The transverse-field Ising model on a polyhedron of 12 triangles and 4 quadrilaterals, at Γ = 0.5

With Pauli matrices on 12 sites, H = C − Γ Σ Xᵢ and C = Σ J ZᵢZⱼ over 26 bonds:
J = −1 on the path 1–2–…–12, 1–4, 1–5, 1–9, 2–9, 2–11, 3–6, 3–11, 4–6, 5–7, 5–8, 6–12, 7–12, 8–10, 9–11, 10–12
Bound the lowest energy E₀.

Bounds are rounded outwards (lower ones down, upper ones up), and the values g(b) are rounded down before they are summed. Errors come from the printed bounds.

C is least, −26, in 2 configurations, such as all up. So −26 − 12×0.5 = −32 ≤ E₀ ≤ −26. Give each site half of its bonds' energy, of size at most ½Σ|J|. Xᵢ anticommutes with that, so E₀ ≥ −8×√(0.5² + 2²) − 4×√(0.5² + 2.5²) ≥ −26.691.

No off-diagonal element is positive, so E₀ ≥ min Hψ/ψ over configurations, for any ψ > 0 (Barta). Take ψ = r^(C/2) with r = 0.56. If flipping site i raises C by 2bᵢ, then Hψ/ψ = Σ g(bᵢ) with g(b) = −b/2 − 0.5×0.56ᵇ, which is at least −2.528 at b = 5, −2.05 at 4, −1.588 at 3, −1.157 at 2, −0.78 at 1, −0.5 at 0, −0.393 at −1, −0.595 at −2, −1.348 at −3, −3.085 at −4, −6.579 at −5. The worst configuration at each value of C:
C | configurations | down spins of the worst | Hψ/ψ
−26 | 2 | {} | 4g(5) + 8g(4) ≥ −26.512
−18 | 16 | {1} | 2g(5) + 5g(4) + 2g(3) + 2g(2) + g(−4) ≥ −23.881
−16 | 8 | {5} | 2g(5) + 4g(4) + g(3) + 4g(2) + g(−5) ≥ −26.051
−14 | 16 | {1,2} | g(5) + 4g(4) + 2g(3) + 2g(2) + g(1) + 2g(−2) ≥ −18.188
−12 | 48 | {4,5} | 2g(5) + 3g(4) + 3g(2) + g(1) + g(0) + g(−2) + g(−3) ≥ −17.9
−10 | 132 | {1,3} | 4g(4) + 4g(3) + 2g(0) + 2g(−4) ≥ −21.722
−8 | 184 | {3,5} | g(5) + 2g(4) + g(3) + 4g(2) + g(1) + g(0) + g(−4) + g(−5) ≥ −23.788
−6 | 240 | {5,9} | 2g(4) + 2g(3) + 4g(2) + 2g(0) + 2g(−5) ≥ −26.062
−4 | 416 | {2,3,5} | 2g(4) + g(3) + 2g(2) + 2g(1) + 2g(0) + 2g(−2) + g(−5) ≥ −18.331
−2 | 512 | {1,3,7} | g(4) + 2g(3) + 2g(2) + 2g(1) + 2g(0) + 3g(−4) ≥ −19.355
0 | 632 | {1,6,8} | g(5) + 4g(2) + g(1) + 2g(0) + g(−1) + 2g(−4) + g(−5) ≥ −22.078
2 | 688 | {3,5,9} | g(4) + 2g(2) + 2g(1) + 4g(0) + g(−4) + 2g(−5) ≥ −24.167
4 | 560 | {1,2,6,8} | g(3) + 2g(2) + 3g(0) + 2g(−1) + 2g(−2) + g(−4) + g(−5) ≥ −17.042
6 | 362 | {1,3,7,10} | 4g(1) + 4g(0) + 4g(−4) ≥ −17.46
8 | 200 | {1,2,6,8,10} | g(1) + 4g(0) + g(−1) + 4g(−2) + g(−3) + g(−5) ≥ −13.48
10 | 80 | {1,6,8,11} | 6g(0) + 2g(−1) + 2g(−4) + 2g(−5) ≥ −23.114
So Barta's bound is E₀ ≥ −26.512.

The eigenvector certifies −26.35030 ≤ E₀ ≤ −26.35029. It has mean X ≈ 0.12, and weight ≈ 0.96 on the 2 minima of C. Optimized Barta and Rayleigh bounds, with sizes counted after symmetry, and errors from that upper end relative to the 0.35029 that it gains below −26:
  log ψ ∝ C (1 parameter): −26.494 (41%) and −26.306 (13%)
  a weight per bond (4 parameters): −26.391 (12%) and −26.311 (11%)
  + ZᵢZⱼ at distance 2 (12 parameters): −26.362 (3.3%) and −26.3448 (1.6%)
  + all ZᵢZⱼ (15 parameters): −26.3579 (2.2%) and −26.3456 (1.3%)
  + any function of each bᵢ (22 parameters, 0.2 s): −26.35038 (0.026%) and −26.35023 (0.017%)
Minimizing ⟨H⟩ subject only to ⟨O†O⟩ ≥ 0 needs no enumeration. It gives −26.396 (13%; 48 moments) with O spanned by 1 and single Paulis, −26.396 (13%; 119 moments) with bond ZZ too and −26.35055 (0.074%; 892 moments, 1 s) with all bond strings.

The two simple lower bounds at other fields, each retuned:
Γ | anticommutation ≥ | r | Barta ≥ | E₀ ≤
0.25 | −26.18 | 0.482 | −26.14 | −26.08
1 | −28.66 | 0.65 | −27.90 | −27.40
3 | −44.47 | 0.834 | −42.47 | −39.49
10 | −122.82 | 0.949 | −121.72 | −120.70